Two-sided bounds on the ionization energies of trans-FNNF

FNNF is a chain F–N–N–F with dihedral angle τ (0° is cis), with its middle bond along z, lying in the yz plane when planar. It has F–N = 1.37 Å, N–N = 1.22 Å, ∠FNN = 106° and τ = 180°. Ĥ is the Coulomb Hamiltonian of 24 electrons (8 more are frozen) in 14 orbitals: 3ag² 3bu² 4ag² 4bu² 5ag² 5bu² 1au² 1bg² 6ag² 6bu² 2au² 7ag² of Hartree–Fock (RHF) in cc-pVDZ, and the lowest 2 of the 4 virtual combinations closest to the STO-3G space. Its rounded integrals define a finite-basis problem, not the continuum one. Energies are in eV, with totals counted from E(RHF) = −307.599 Eh. The Fock levels are 3ag −46.94 (68% on F), 3bu −45.84 (85% on F), 4ag −37.87 (71% on N), 4bu −26.00 (53% on N), 5ag −22.21 (59% on F), 5bu −21.85 (55% on F), 1au −21.25 (63% on F), 1bg −19.83 (96% on F), 6ag −18.77 (91% on F), 6bu −17.54 (63% on F), 2au −14.86 (64% on N), 7ag −14.80 (78% on N), 2bg 3.38 (96% on N) and 7bu 6.81 (52% on N). Percentages are uncertified weights of orbitals on sets of like atoms and, below, of vectors in excitations i → a of the RHF determinant (only the largest are listed).

ψ is the lowest of 857 ¹Ag states (in C₂h). Bound the vertical ionization energies I₁ ≤ I₂ ≤ …, counted within each symmetry, to ²Ag, ²Au and ²Bu states of FNNF⁺ in the same orbitals, with trial spaces of up to n + 1 holes and n particles (1h, 2h1p, …) and sharp floors under higher levels. Bounds are rounded outwards. Widths are taken from the printed bounds; other table entries, intermediate steps and diagnostics use unrounded values.

As exceptions, the intervals for I + ε and comparisons between bounds come from the printed numbers. In the tables, the Ritz value θ₁ is an upper bound, and so is rounded up.

A converged Temple bound fixes ψ's energy at −2.0660. Counted from there, Ritz values θ_j are upper bounds on I_j. Let W be the Gram matrix of their residuals, with W₁₁ = σ₁². Let β_m be level m + 1, rounded down after an untimed diagonalization and proved by a Cholesky factorization, so that I_(m+1) ≥ β_m. If θ_m < β_m, the eigenvalues of the m×m matrix θ_j δ_jk − W_jk/√((β_m − θ_j)(β_m − θ_k)) are lower bounds on I₁ to I_m (Lehmann; Temple for m = 1).

²Ag has 4825 states, beginning with 86% 7ag hole, 83% 6ag hole, 77% 5ag hole and 79% 6bu 2au → 2bg, and β₁ = 16.85, β₂ = 20.13 and β₃ = 21.61. The bare 7ag hole has θ = 14.796 + 2.066, and 41% of its variance is from 2h1p terms; its largest part is 11% 2au² 7ag → 2bg². At 3h2p, θ₁ = 13.273, θ₂ = 17.033, W₁₁ = 9.639, W₂₂ = 9.458 and |W₁₂| = 0.5784. Temple gives I₁ ≥ 13.273 − 9.639/(16.85 − 13.273) ≈ 10.57. For m = 2 the diagonal is 13.273 − 9.639/6.857 = 11.87 and 17.033 − 9.458/3.097 = 13.98, and the coupling 0.5784/√(6.857×3.097) = 0.126, so I₁ ≥ 11.85 and I₂ ≥ 13.98.
space | size | ms | θ₁ | σ₁ | I₁ ≥ (m = 1) | I₁ ≥ (m = 2) | I₁ ≥ (m = 3) | I₂ without β₁ | I₃ without β₂
1h | 5 | 76 | 16.87 | 10.8 | – | – | – | ≤ 20.84 | ≤ 24.28
2h1p | 75 | 80 | 14.90 | 8.16 | −19.20 | −27.70 | – | [2.20, 18.72] | ≤ 22.08
3h2p | 701 | 120 | 13.28 | 3.10 | 10.57 | 11.85 | 11.62 | [13.98, 17.04] | [15.22, 20.34]
4h3p | 2626 | 3700 | 13.15 | 1.47 | 12.55 | 12.83 | 12.88 | [16.43, 16.89] | [18.72, 20.17]
At 4h3p, m = 3 is 2.2 times as tight as Temple.

²Au has 4730 states, beginning with 88% 2au hole, 77% 1au hole, 87% 6bu 7ag → 2bg and 64% 6bu 7ag → 2bg, and β₁ = 19.21, β₂ = 20.87 and β₃ = 22.31. The bare 2au hole has θ = 14.863 + 2.066, and 41% of its variance is from 2h1p terms; its largest part is 6.4% 1bg 6ag → 7bu. At 3h2p, Temple gives I₁ ≥ 14.240 − 2.472²/(19.21 − 14.240) ≈ 13.01.
space | size | ms | θ₁ | σ₁ | I₁ ≥ (m = 1) | I₁ ≥ (m = 2) | I₁ ≥ (m = 3) | I₂ without β₁
1h | 2 | 44 | 16.93 | 9.66 | −24.02 | – | – | ≤ 23.32
2h1p | 72 | 70 | 15.64 | 7.94 | −1.98 | – | – | ≤ 21.06
3h2p | 699 | 120 | 14.25 | 2.47 | 13.01 | 12.35 | −10.75 | [13.77, 19.42]
4h3p | 2624 | 3900 | 14.16 | 1.14 | 13.89 | 13.95 | 13.99 | [18.67, 19.25]
At 4h3p, m = 3 is 1.6 times as tight as Temple. At 3h2p, m = 3 is 20 times looser than Temple.

²Bu has 4825 states, beginning with 81% 6bu hole, 46% 2au 7ag → 2bg, 53% 2au 7ag → 2bg and 25% 2au 7ag → 2bg, and β₁ = 18.74, β₂ = 19.69 and β₃ = 21.52. The bare 6bu hole has θ = 17.544 + 2.066, and 46% of its variance is from 2h1p terms; its largest part is 9.9% 6bu 2au² → 2bg². At 3h2p, Temple gives I₁ ≥ 15.500 − 3.252²/(18.74 − 15.500) ≈ 12.23.
space | size | ms | θ₁ | σ₁ | I₁ ≥ (m = 1) | I₁ ≥ (m = 2) | I₁ ≥ (m = 3)
1h | 4 | 76 | 19.61 | 11.4 | – | – | –
2h1p | 78 | 76 | 17.05 | 8.08 | −21.52 | – | –
3h2p | 705 | 110 | 15.51 | 3.25 | 12.23 | −14.77 | −2.06
4h3p | 2641 | 3600 | 15.34 | 1.41 | 14.75 | 14.87 | 15.01
At 4h3p, m = 3 is 1.8 times as tight as Temple. At 3h2p, m = 2 is 9.2 times looser than Temple.

The best bounds, including those from β, compare with Koopmans' theorem (ε is the Fock level, as rounded) as follows, for the distinct tabulated levels enclosed to within 2 eV:
state | largest part | I | width/I | Koopmans' −ε | I + ε
1 ²Ag | 86% 7ag hole | [12.88, 13.15] | 2.1% | 14.80 | [−1.92, −1.65]
1 ²Au | 88% 2au hole | [13.99, 14.16] | 1.2% | 14.86 | [−0.87, −0.70]
1 ²Bu | 81% 6bu hole | [15.01, 15.34] | 2.2% | 17.54 | [−2.53, −2.20]
2 ²Ag | 83% 6ag hole | [16.85, 16.89] | 0.24% | 18.77 | [−1.92, −1.88]
2 ²Au | 77% 1au hole | [19.21, 19.25] | 0.21% | 21.25 | [−2.04, −2.00]
3 ²Ag | 77% 5ag hole | [20.13, 20.17] | 0.20% | 22.21 | [−2.08, −2.04]